Temple and Schur bounds for Cu₃Ni₂ as an edge-capped square

Sites 1, 2 are Ni²⁺ (s = 1); sites 3, 4, 5 are Cu²⁺ (s = 1/2). H = Σ J Sᵢ·Sⱼ over 6 bonds (model values, cm⁻¹):
J = 60 on 1–4, 1–5, 2–5
J = 50 on 2–3
J = −22 on 3–4
J = 4 on 1–2
Bound E(S), the lowest energy of total spin S, and find the ground state's spin.

Bounds are rounded outwards (lower ones down, upper ones up), and the squared elements w and the terms of Schur's sum are rounded up. Errors and differences come from the printed numbers.

With S(…) summing spins, H is H₀ = 60 S₁·S₄ + 50 S₂·S₃ + 60 S(1,2,3,4)·S₅ plus V = 4 S₁·S₂ − 22 S₃·S₄ − 60 S₃·S₅ − 60 S₄·S₅. If S(1,4), S(2,3) and S(1,2,3,4) have spins a, b and c, H₀ has Kambe's levels ε = 30 a(a+1) + 25 b(b+1) − 30 c(c+1) + 30 S(S+1) − 173.75. Piece by piece,
  4 S₁·S₂ ≥ −4×1×(1 + 1) = −8
  −22 S₃·S₄ ≥ −22×(1/2)×(1/2) = −5.5
  −60 S₃·S₅ ≥ −60×(1/2)×(1/2) = −15
  −60 S₄·S₅ ≥ −60×(1/2)×(1/2) = −15
So V ≥ −8 − 5.5 − 15 − 15 = −43.5.

By Weyl, a sector's nth level is at least its nth ε − 43.5; ρ is this bound for n = 2. Its first Kambe state has ⟨H⟩ = η ≥ E, where each bond of V adds J × projection factors × the dot product of the groups it joins. V's squared elements w to other states follow from 6j symbols, and only nonzero ones are listed. Temple gives E ≥ η − Σw/(ρ − η) if η < ρ. The Schur complement gives E ≥ L if L < ρ and Σ w/(ε − 43.5 − L) ≤ η − L.

S = 1/2, 6 multiplets: (a, b, c) = (1/2, 1/2, 1) at ε = −170, (1/2, 1/2, 0) at −110, (1/2, 3/2, 1) at −95, (3/2, 1/2, 1) at −80, …
  η = −170 + 4×(4/3)×(4/3)×(1/4) − 22×(−1/3)×(−1/3)×(1/4) − 60×(−1/6)×(−1) − 60×(−1/6)×(−1) = −1133/6, between −188.834 and −188.833, and ρ = −153.5.
  To (1/2, 3/2, 1) at −95: w = (8×4 − 2×22 − 3×60)²×1/162 < 227.6
  To (3/2, 1/2, 1) at −80: w = (8×4 − 2×22 − 3×60)²×1/162 < 227.6
  To (3/2, 3/2, 1) at −5: w = (4 − 22)²×10/81 = 40
  Temple: E ≥ −188.834 − 495.2/35.333 ≥ −202.85.
  Schur: L = −196.19 works, as 227.6/57.69 + 227.6/72.69 + 40/147.69 ≤ 3.946 + 3.132 + 0.271 = 7.349 ≤ 7.356.

S = 3/2, 7 multiplets: (a, b, c) = (1/2, 3/2, 2) at ε = −125, (3/2, 1/2, 2) at −110, (1/2, 1/2, 1) at −80, (3/2, 3/2, 2) at −35, …
  η = −125 + 4×(4/3)×(2/3)×(3/4) − 22×(1/3)×(−1/3)×(3/4) − 60×(1/4)×(−3/2) − 60×(−1/12)×(−3/2) = −105.5, and ρ = −153.5.
  To (3/2, 1/2, 2) at −110: w = (4 − 22)²×1/9 = 36
  To (1/2, 1/2, 1) at −80: w = 60²×5/24 = 750
  To (3/2, 3/2, 2) at −35: w = (8×4 + 4×22 − 3×60)²×1/144 = 25
  To (1/2, 3/2, 1) at −5: w = (−60 − 60)²×5/192 = 375
  To (3/2, 3/2, 1) at 85: w = 60²×1/48 = 75
  Temple fails, as η ≥ ρ.
  Schur: L = −155.16 works, as 36/1.66 + 750/31.66 + 25/76.66 + 375/106.66 + 75/196.66 ≤ 21.687 + 23.69 + 0.327 + 3.516 + 0.382 = 49.602 ≤ 49.66.

S = 5/2, 4 multiplets: (a, b, c) = (3/2, 3/2, 3) at ε = −65, (1/2, 3/2, 2) at 25, (3/2, 1/2, 2) at 40, (3/2, 3/2, 2) at 115.
  η = −65 + 4×(2/3)×(2/3)×(9/4) − 22×(1/3)×(1/3)×(9/4) − 60×(1/6)×(−2) − 60×(1/6)×(−2) = −26.5, and ρ = −18.5.
  To (1/2, 3/2, 2) at 25: w = 60²×7/36 = 700
  To (3/2, 1/2, 2) at 40: w = 60²×7/36 = 700
  Temple: E ≥ −26.5 − 1400/8 ≥ −201.50, worse than Weyl's −108.5.
  Schur: L = −57.45 works, as 700/38.95 + 700/53.95 ≤ 17.972 + 12.975 = 30.947 ≤ 30.95.

Diagonalization certifies −192.8193 ≤ E(1/2) ≤ −192.8192. Errors from that upper end, relative to η − E ≈ −188.833 + 192.8192 = 3.9862, with Schur and Ritz keeping the lowest Kambe states exactly:
  Weyl: ≥ −213.5 (519%)
  Temple: ≥ −202.85 (252%)
  1 state: ≥ −196.19 (85%), ≤ −188.833 (100%)
  2 states: ≥ −196.21 (85%), ≤ −188.833 (100%)
  3 states: ≥ −194.35 (38%), ≤ −190.89 (48%)
  5 states: ≥ −192.8194 (<0.01%), ≤ −192.8188 (0.010%)
Schur's bound holds at every size, but need not rise with it.
Second-order perturbation theory, −188.833 − 227.6/75 − 227.6/90 − 40/165 ≈ −194.64, is too low by 46% of η − E.

For other spins Weyl gives E(7/2) ≥ 101.5 from (3/2, 3/2, 3). So S = 1/2 is lowest, by between −155.16 + 192.8192 = 37.6592 and −105.5 + 192.8193 = 87.3193 cm⁻¹.